Masses 1, 2, 2 and 5 with charges 2, 1, 3 and 3 in a 3D trap, at coupling 0.2

In the 3D continuum (ħ = 1), with no exchange symmetry imposed,
H = p₁²/2 + p₂²/4 + p₃²/4 + p₄²/10 + r₁² + r₂²/2 + 3r₃²/2 + 3r₄²/2 + 0.4/r₁₂ + 1.2/r₁₃ + 1.2/r₁₄ + 0.6/r₂₃ + 0.6/r₂₄ + 1.8/r₃₄.
Bound the lowest energy E.

Final and intermediate bounds are rounded outwards (lower ones down, upper ones up), with their coefficients rounded in the safe direction. Gaps come from the printed bounds.

1. No repulsion. Dropping the positive repulsion leaves independent oscillators, so E ≥ (3/2)(√2 + √2/2 + √6/2 + √15/5) ≥ 6.180.

2. Tangents. By convexity in r², g/r ≥ 3g/(2d) − gr²/(2d³):
d = 1.7: 0.4/r₁₂ ≥ 0.3529 − 0.082r₁₂²/2
d = 1.6: 1.2/r₁₃ ≥ 1.125 − 0.293r₁₃²/2
d = 1.5: 1.2/r₁₄ ≥ 1.2 − 0.356r₁₄²/2
d = 1.6: 0.6/r₂₃ ≥ 0.5625 − 0.147r₂₃²/2
d = 1.5: 0.6/r₂₄ ≥ 0.6 − 0.178r₂₄²/2
d = 1.3: 1.8/r₃₄ ≥ 2.0769 − 0.820r₃₄²/2
The potential is then at least 5.9173 + Σ Kᵢⱼrᵢ·rⱼ/2, with K = [1.269, 0.082, 0.293, 0.356; 0.082, 0.593, 0.147, 0.178; 0.293, 0.147, 1.74, 0.82; 0.356, 0.178, 0.82, 1.646].

3. A sum of squares. For symmetric B and the mass matrix M, Σ ‖(∇ⱼ + (Br)ⱼ)ψ‖²/(2mⱼ) ≥ 0 says that the kinetic energy plus r·BM⁻¹Br/2 is at least (3/2)Σ Bᵢᵢ/mᵢ. B = [1.11, 0.04, 0.13, 0.19; 0.04, 1.06, 0.09, 0.14; 0.13, 0.09, 1.81, 0.55; 0.19, 0.14, 0.55, 2.68] leaves
K − BM⁻¹B = [0.02043, 0.00523, 0.00835, 0.00471; 0.00523, 0.02163, −0.00275, −0.00359; 0.00835, −0.00275, 0.0205, −0.00355; 0.00471, −0.00359, −0.00355, 0.01237],
which is diagonally dominant, hence nonnegative. Dropping it, E ≥ 5.9173 + (3/2)(1.11 + 1.06/2 + 1.81/2 + 2.68/5) ≥ 10.538.

4. A Gaussian trial state. In exp(−r·Cr/20), ⟨pᵢ²⟩ = 0.15Cᵢᵢ, and each Cartesian component has the covariance 5C⁻¹. A component of rᵢⱼ has the variance σ² = 5(C⁻¹ᵢᵢ + C⁻¹ⱼⱼ − 2C⁻¹ᵢⱼ), and ⟨1/rᵢⱼ⟩ = √(2/π)/σ. Take C = [10, 1, 2, 3; 1, 10, 1, 2; 2, 1, 17, 6; 3, 2, 6, 25], whose leading minors are 10, 99, 1637, 36232, with C⁻¹ = [3821, −279, −305, −363; −279, 3709, −101, −239; −305, −101, 2357, −521; −363, −239, −521, 1637]/36232.
Kinetic energy: 0.075(10 + 10/2 + 17/2 + 25/5) = 2.1375
Trap: (15/2)(2·3821 + 3709 + 3·2357 + 3·1637)/36232 ≤ 4.8300
Repulsion: √(14492.8/π)·(0.4/√8088 + 1.2/√6788 + 1.2/√6184 + 0.6/√6268 + 0.6/√5824 + 1.8/√5036) ≤ 5.0994
So E ≤ 2.1375 + 4.8300 + 5.0994 ≤ 12.067.

Result: 10.538 ≤ E ≤ 12.067. The gap is 26.0% of the trial energy's rise above step 1, 5.887.

Second case. With no exchange symmetry imposed,
H = p₁²/2 + p₂²/4 + p₃²/4 + p₄²/10 + r₁² + r₂²/2 + 3r₃²/2 + 3r₄²/2 + 1/r₁₂ + 3/r₁₃ + 3/r₁₄ + 1.5/r₂₃ + 1.5/r₂₄ + 4.5/r₃₄.

1. No repulsion. Dropping the positive repulsion leaves independent oscillators, so E ≥ (3/2)(√2 + √2/2 + √6/2 + √15/5) ≥ 6.18.

2. Tangents. By convexity in r², g/r ≥ 3g/(2d) − gr²/(2d³):
d = 2: 1/r₁₂ ≥ 0.75 − 0.125r₁₂²/2
d = 1.8: 3/r₁₃ ≥ 2.5 − 0.515r₁₃²/2
d = 1.8: 3/r₁₄ ≥ 2.5 − 0.515r₁₄²/2
d = 2: 1.5/r₂₃ ≥ 1.125 − 0.188r₂₃²/2
d = 2: 1.5/r₂₄ ≥ 1.125 − 0.188r₂₄²/2
d = 1.7: 4.5/r₃₄ ≥ 3.970 − 0.916r₃₄²/2
The potential is then at least 11.97 + Σ Kᵢⱼrᵢ·rⱼ/2, with K = [0.845, 0.125, 0.515, 0.515; 0.125, 0.499, 0.188, 0.188; 0.515, 0.188, 1.381, 0.916; 0.515, 0.188, 0.916, 1.381].

3. A sum of squares. B = [0.87, 0.07, 0.29, 0.31; 0.07, 0.96, 0.12, 0.13; 0.29, 0.12, 1.54, 0.67; 0.31, 0.13, 0.67, 2.27] leaves
K − BM⁻¹B = [0.02438, 0.00504, −0.00634, 0.00286; 0.00504, 0.02272, 0.00028, 0.00468; −0.00634, 0.00028, 0.01412, −0.00178; 0.00286, 0.00468, −0.00178, 0.02142],
which is diagonally dominant, hence nonnegative. Dropping it, E ≥ 11.97 + (3/2)(0.87 + 0.96/2 + 1.54/2 + 2.27/5) ≥ 15.83.

4. A Gaussian trial state. Take C = [8, 1, 3, 4; 1, 7, 2, 3; 3, 2, 14, 8; 4, 3, 8, 19], whose leading minors are 8, 55, 687, 9134, with C⁻¹ = [1308, −56, −158, −200; −56, 1413, −91, −173; −158, −91, 885, −325; −200, −173, −325, 687]/9134.
Kinetic energy: 0.075(8 + 7/2 + 14/2 + 19/5) ≤ 1.673
Trap: (15/2)(2·1308 + 1413 + 3·885 + 3·687)/9134 ≤ 7.181
Repulsion: √(3653.6/π)·(1/√2833 + 3/√2509 + 3/√2395 + 1.5/√2480 + 1.5/√2446 + 4.5/√2222) ≤ 10.091
So E ≤ 1.673 + 7.181 + 10.091 ≤ 18.95.

Result: 15.83 ≤ E ≤ 18.95. The gap is 24.4% of the trial energy's rise above step 1, 12.77.

Third case. With no exchange symmetry imposed,
H = p₁²/2 + p₂²/4 + p₃²/4 + p₄²/10 + r₁² + r₂²/2 + 3r₃²/2 + 3r₄²/2 + 2/r₁₂ + 6/r₁₃ + 6/r₁₄ + 3/r₂₃ + 3/r₂₄ + 9/r₃₄.

1. No repulsion. As in the last case.

2. Tangents. By convexity in r², g/r ≥ 3g/(2d) − gr²/(2d³):
d = 2.3: 2/r₁₂ ≥ 1.304 − 0.165r₁₂²/2
d = 2.2: 6/r₁₃ ≥ 4.090 − 0.564r₁₃²/2
d = 2.1: 6/r₁₄ ≥ 4.285 − 0.648r₁₄²/2
d = 2.2: 3/r₂₃ ≥ 2.045 − 0.282r₂₃²/2
d = 2.1: 3/r₂₄ ≥ 2.142 − 0.324r₂₄²/2
d = 2.1: 9/r₃₄ ≥ 6.428 − 0.972r₃₄²/2
The potential is then at least 20.294 + Σ Kᵢⱼrᵢ·rⱼ/2, with K = [0.623, 0.165, 0.564, 0.648; 0.165, 0.229, 0.282, 0.324; 0.564, 0.282, 1.182, 0.972; 0.648, 0.324, 0.972, 1.056].

3. A sum of squares. B = [0.7, 0.1, 0.35, 0.5; 0.1, 0.56, 0.2, 0.34; 0.35, 0.2, 1.34, 0.8; 0.5, 0.34, 0.8, 1.44] leaves
K − BM⁻¹B = [0.01675, −0.002, −0.0055, −0.003; −0.002, 0.01908, 0.0026, 0.00088; −0.0055, 0.0026, 0.0137, −0.0034; −0.003, 0.00088, −0.0034, 0.01348],
which is diagonally dominant, hence nonnegative. Dropping it, E ≥ 20.294 + (3/2)(0.7 + 0.56/2 + 1.34/2 + 1.44/5) ≥ 23.20.

4. A Gaussian trial state. Take C = [7, 1, 4, 5; 1, 5, 2, 3; 4, 2, 13, 8; 5, 3, 8, 15], whose leading minors are 7, 34, 350, 2944, with C⁻¹ = [574, 8, −88, −146; 8, 672, −32, −120; −88, −32, 352, −152; −146, −120, −152, 350]/2944.
Kinetic energy: 0.075(7 + 5/2 + 13/2 + 15/5) = 1.425
Trap: (15/2)(2·574 + 672 + 3·352 + 3·350)/2944 ≤ 10.002
Repulsion: √(1177.6/π)·(2/√1230 + 6/√1102 + 6/√1216 + 3/√1088 + 3/√1262 + 9/√1006) ≤ 16.825
So E ≤ 1.425 + 10.002 + 16.825 ≤ 28.26.

Result: 23.20 ≤ E ≤ 28.26. The gap is 22.9% of the trial energy's rise above step 1, 22.08.